Bound states of a waveguide junction with three leads

· ← A · · · ·
· · B C D E ·
· · · · F G H
· · · I J K ·
L M N O · P →
Q · · ↓ · R ·

The lettered columns are 3, 2, 3, 2, 2, 2 and 3 wide, and the rows, from the top, 2, 2, 2, 3, 3 and 3 high. Each arrow continues its row or column to infinity. With hard walls, bound the eigenvalues λₙ of −∇² below the continuum.

Bounds are rounded outwards (lower ones down, upper ones up). Gaps and binding energies come from the printed numbers.

The leads are 2 and 3 wide, so the continuum's edge is π²/9 = 1.096623. Hersch's method gives each shared border its own number p, and adds p∫ψ² over that border to the energy on one side and −p∫ψ² on the other, which changes nothing in total. Each piece then separates into intervals with these Robin coefficients at their ends (∞ at walls), and λ₁ is at least the lowest piece's level. The table gives each interval's two coefficients and its ground state, with rounded constants and coordinates measured within the piece, and adds up the exact levels, each rounded down.

piece | x ends: ground state | y ends: ground state | level ≥
A | (1.36, ∞): sin(0.859(3−x)) | (−0.58, ∞): sinh(0.352(2−y)) | 0.738 − 0.124 = 0.614
B | (∞, −0.7): sinh(0.676x) | (∞, 0.58): sin(1.04y) | −0.458 + 1.081 = 0.623
C | (0.7, −1.35): cosh(1.35x + 0.57) | (∞, ∞): sin(πy/2) | −1.833 + 2.467 = 0.634
D | (1.35, −0.09): sin(0.516x + 0.37) | (−0.24, ∞): sin(0.593(2−y)) | 0.266 + 0.351 = 0.617
E | (0.09, ∞): sin(0.839(2−x)) | (−0.56, ∞): sinh(0.304(2−y)) | 0.703 − 0.093 = 0.610
F | (∞, 0.05): sin(0.816x) | (−0.23, 0.24): sinh(0.223(2−y) + 1.7) | 0.665 − 0.050 = 0.615
G | (−0.05, 1.36): sin(0.548(2−x) + 0.38) | (0.19, 0.56): cos(0.558y − 0.33) | 0.300 + 0.311 = 0.611
H | (−1.36, ∞): sinh(1.36(3−x)) | (∞, ∞): sin(πy/2) | −1.848 + 2.467 = 0.619
I | (∞, −0.49): sin(0.122x) | (0.73, ∞): sin(0.775(3−y)) | 0.014 + 0.601 = 0.615
J | (0.49, 0.03): cos(0.448x − 0.83) | (∞, 0.23): sin(0.639y) | 0.200 + 0.408 = 0.608
K | (−0.03, ∞): sin(0.766(2−x)) | (0.74, −0.19): sin(0.166y + 0.22) | 0.586 + 0.027 = 0.613
L | (∞, −0.31): sin(0.152x) | (0.71, ∞): sin(0.772(3−y)) | 0.023 + 0.595 = 0.618
M | (0.31, −0.66): cosh(0.692x + 0.48) | (∞, ∞): sin(πy/3) | −0.480 + 1.096 = 0.616
N | (0.66, −0.69): cosh(0.690x + 1.9) | (∞, ∞): sin(πy/3) | −0.477 + 1.096 = 0.619
O | (0.69, ∞): sin(1.07(2−x)) | (1.36, −0.73): sinh(0.724y + 0.59) | 1.148 − 0.525 = 0.623
P | (∞, 0.7): sin(1.07x) | (1.36, −0.74): sinh(0.735y + 0.60) | 1.153 − 0.540 = 0.613
Q | (∞, ∞): sin(πx/3) | (∞, −0.71): sinh(0.687y) | 1.096 − 0.473 = 0.623
R | (∞, ∞): sin(πx/2) | (∞, −1.36): sinh(1.36y) | 2.467 − 1.848 = 0.619

The leads at A and O, with p = −1.36, have π²/4 − 1.36² ≥ 0.617 and the lead at P, with p = −0.7, has π²/9 − 0.7² ≥ 0.606. So λ₁ ≥ 0.606.

Cutting off a lead 1.5 widths down with a Robin wall of coefficient κ leaves a tail that costs at least its threshold minus κ². So λₙ is at least the smaller of that and the cut region's n-th level, which finite elements bound by Lehmann–Goerisch. The same functions, with tails that decay at the rate κ, give upper bounds. Binding is the edge minus the upper bound.

n | widest lead's κ | lower | upper | binding/edge | gap/binding
1 | 0.6424 | 0.683837 | 0.683848 | 37.6% | 0.0027%
2 | 0.2401 | 1.03886 | 1.03892 | 5.26% | 0.10%

Neumann cuts at the arrows' tails (Robin ones in narrower leads) leave level 3 at or above 1.138, so exactly two levels lie below the edge. The maps give the trial probabilities in percent (uncertified), with the sign of ψ, or ± where both signs matter.

n = 1, with under 1% in the leads:
 ·  · <1  ·  ·  ·  ·
 ·  · <1 <1  5  5  ·
 ·  ·  ·  · 20 24  1
 ·  ·  ·  2 25 18  ·
<1 <1 <1 <1  · <1  ·
<1  ·  ·  ·  · <1  ·

n = 2, with under 1% in the leads:
  ·   ·  <1   ·   ·   ·   ·
  ·   ·  <1  <1  <1  <1   ·
  ·   ·   ·   ·  <1  <1  <1
  ·   ·   ·  <1  <1  <1   ·
+49 +24 +12  +2   ·  <1   ·
+13   ·   ·   ·   ·  <1   ·